A particle in a polyiamond of 27 triangles

·· ·· ▲A ▼B ▲C ▼D ·· ·· ··
·· ▲E ▼F ▲G ▼H ▲I ·· ▲J ··
·· ·· ▲K ▼L ▲M ▼N ▲O ▼P ▲Q
·· ▲R ▼S ▲T ▼U ▲V ·· ·· ··
▲W ▼X ▲Y ▼Z ·· ▼a ·· ·· ··

These equilateral triangles of side 1 are joined along their common edges. Bound the lowest eigenvalue λ₁ of the continuum −∇² with hard walls. Then enclose the next levels.

Bounds are rounded outwards (lower ones down, upper ones up), and the tabulated levels μ are rounded down. Gaps and ratios come from the printed bounds.

The area is 27√3/4, so Faber–Krahn gives λ₁ ≥ 1.554. Along the three lattice directions, chord lengths ℓ are at most (5, 4, 4) in L; (4, 4, 4) in M; (5, 4, 3) in G. Each chord costs at least π²/ℓ², |∇ψ|² is 2/3 of the three squared derivatives' sum, and no triangle, listed or not, has a smaller Σ1/ℓ² than the first, so λ₁ ≥ (2π²/3)(1/25 + 1/16 + 1/16) ≥ 1.085.

Crouzeix–Raviart functions are linear on each triangle and match only at edge midpoints. Their lowest level μ obeys μu = 16u − 4s, where s sums u over the other edges of an edge's two triangles. By Collatz–Wielandt, the largest s/u for any positive u on the 30 inner edges bounds μ from below:

edge | u | s | s/u ≤
AB | 18 | 33 + 28 = 61 | 3.389
AF | 33 | 18 + 29 + 66 = 113 | 3.425
BC | 28 | 18 + 24 + 53 = 95 | 3.393
CD | 24 | 28 + 53 = 81 | 3.375
CH | 53 | 28 + 24 + 76 + 53 = 181 | 3.416
EF | 29 | 33 + 66 = 99 | 3.414
FG | 66 | 33 + 29 + 76 + 87 = 225 | 3.410
GH | 76 | 53 + 66 + 87 + 53 = 259 | 3.408
GL | 87 | 66 + 76 + 65 + 91 = 298 | 3.426
HI | 53 | 53 + 76 + 51 = 180 | 3.397
IN | 51 | 53 + 78 + 43 = 174 | 3.412
JP | 7 | 17 + 7 = 24 | 3.429
KL | 65 | 87 + 45 + 91 = 223 | 3.431
KS | 45 | 65 + 34 + 54 = 153 | 3.400
LM | 91 | 87 + 65 + 78 + 82 = 312 | 3.429
MN | 78 | 51 + 91 + 82 + 43 = 267 | 3.424
MU | 82 | 91 + 78 + 65 + 47 = 281 | 3.427
NO | 43 | 51 + 78 + 17 = 146 | 3.396
OP | 17 | 7 + 43 + 7 = 57 | 3.353
PQ | 7 | 7 + 17 = 24 | 3.429
RS | 34 | 45 + 17 + 54 = 116 | 3.412
RX | 17 | 34 + 9 + 13 = 56 | 3.295
ST | 54 | 45 + 34 + 65 + 40 = 184 | 3.408
TU | 65 | 82 + 54 + 40 + 47 = 223 | 3.431
TZ | 40 | 54 + 65 + 16 = 135 | 3.375
UV | 47 | 82 + 65 + 14 = 161 | 3.426
Va | 14 | 47 | 3.358
WX | 9 | 17 + 13 = 30 | 3.334
XY | 13 | 17 + 9 + 16 = 42 | 3.231
YZ | 16 | 40 + 13 = 53 | 3.313

So μ ≥ 16 − 4×223/65 = 148/65, from KL and TU. Liu's bound 1/λ₁ ≤ 1/μ + (0.1893h)² allows for what such functions miss on triangles of side h. With h = 1 it gives λ₁ ≥ 2.105. From above, take a continuous piecewise linear ψ with these values on the lattice with h = 1/2, where dots lie on the wall:

             ·   ·   ·   ·   ·
           ·   5   6   3   ·
         ·   6  11  10   ·       ·
       ·   4  11  16  11   ·   ·   ·
     ·   ·   ·  16  18  10   ·   0   ·
           ·  13  19  14   5   1   0   ·
         ·  11  17  14   ·   ·   ·   ·   ·
       ·   8  13  12   6   ·
     ·   5   9   8   ·   1   ·
   ·   2   4   4   ·   ·   ·
 ·   ·   ·   ·   ·       ·

With Σψ² = 3499 and Σψψ′ = 8422 over neighbouring pairs, λ₁ ≤ 32(10497 − 8422)/(10497 + 8422) ≤ 3.510. On finer meshes, the same two methods give:

h | edges | μ | lower | upper | gap/upper | time
1/2 | 141 | 2.743 | 2.677 | 3.502 | 24% | 7 ms
1/4 | 606 | 2.920 | 2.901 | 3.207 | 9.5% | 10 ms
1/8 | 2508 | 2.9947 | 2.989 | 3.109 | 3.9% | 30 ms
1/16 | 10200 | 3.0255 | 3.024 | 3.073 | 1.6% | 0.6 s (also bounding λ₂ to λ₉)

The finest mesh also proves λ₂ ≥ ρ = 4.64. For a normalized trial state u of energy Λ < ρ and a field σ with div σ = −Λu, let η² = ∫|σ − ∇u|². Lehmann–Goerisch gives 1/λ₁ ≤ 1/Λ + ρη²/(Λ²(ρ − Λ)).

degree | triangles | η² | lower | upper Λ | gap/upper | time
2 | 108 | 0.090 | 2.85 | 3.111 | 8.4% | 10 ms
4 | 108 | 0.0235 | 2.995 | 3.063 | 2.2% | 10 ms
2 | 216, graded | 0.013 | 3.022 | 3.060 | 1.2% | 10 ms
4 | 324, graded | 0.00011 | 3.04799 | 3.04832 | 0.011% | 30 ms

With λ₆ ≥ 11.6 and five trial states of degree 4, the matrix form of the same bound gives:

level | Liu, h = 1/16 | lower | upper | upper over λ₁'s
2 | 4.647 | 4.66398 | 4.66420 | 1.53
3 | 6.691 | 6.71840 | 6.71885 | 2.20
4 | 9.060 | 9.1045 | 9.1060 | 2.99
5 | 10.41 | 10.5084 | 10.5172 | 3.45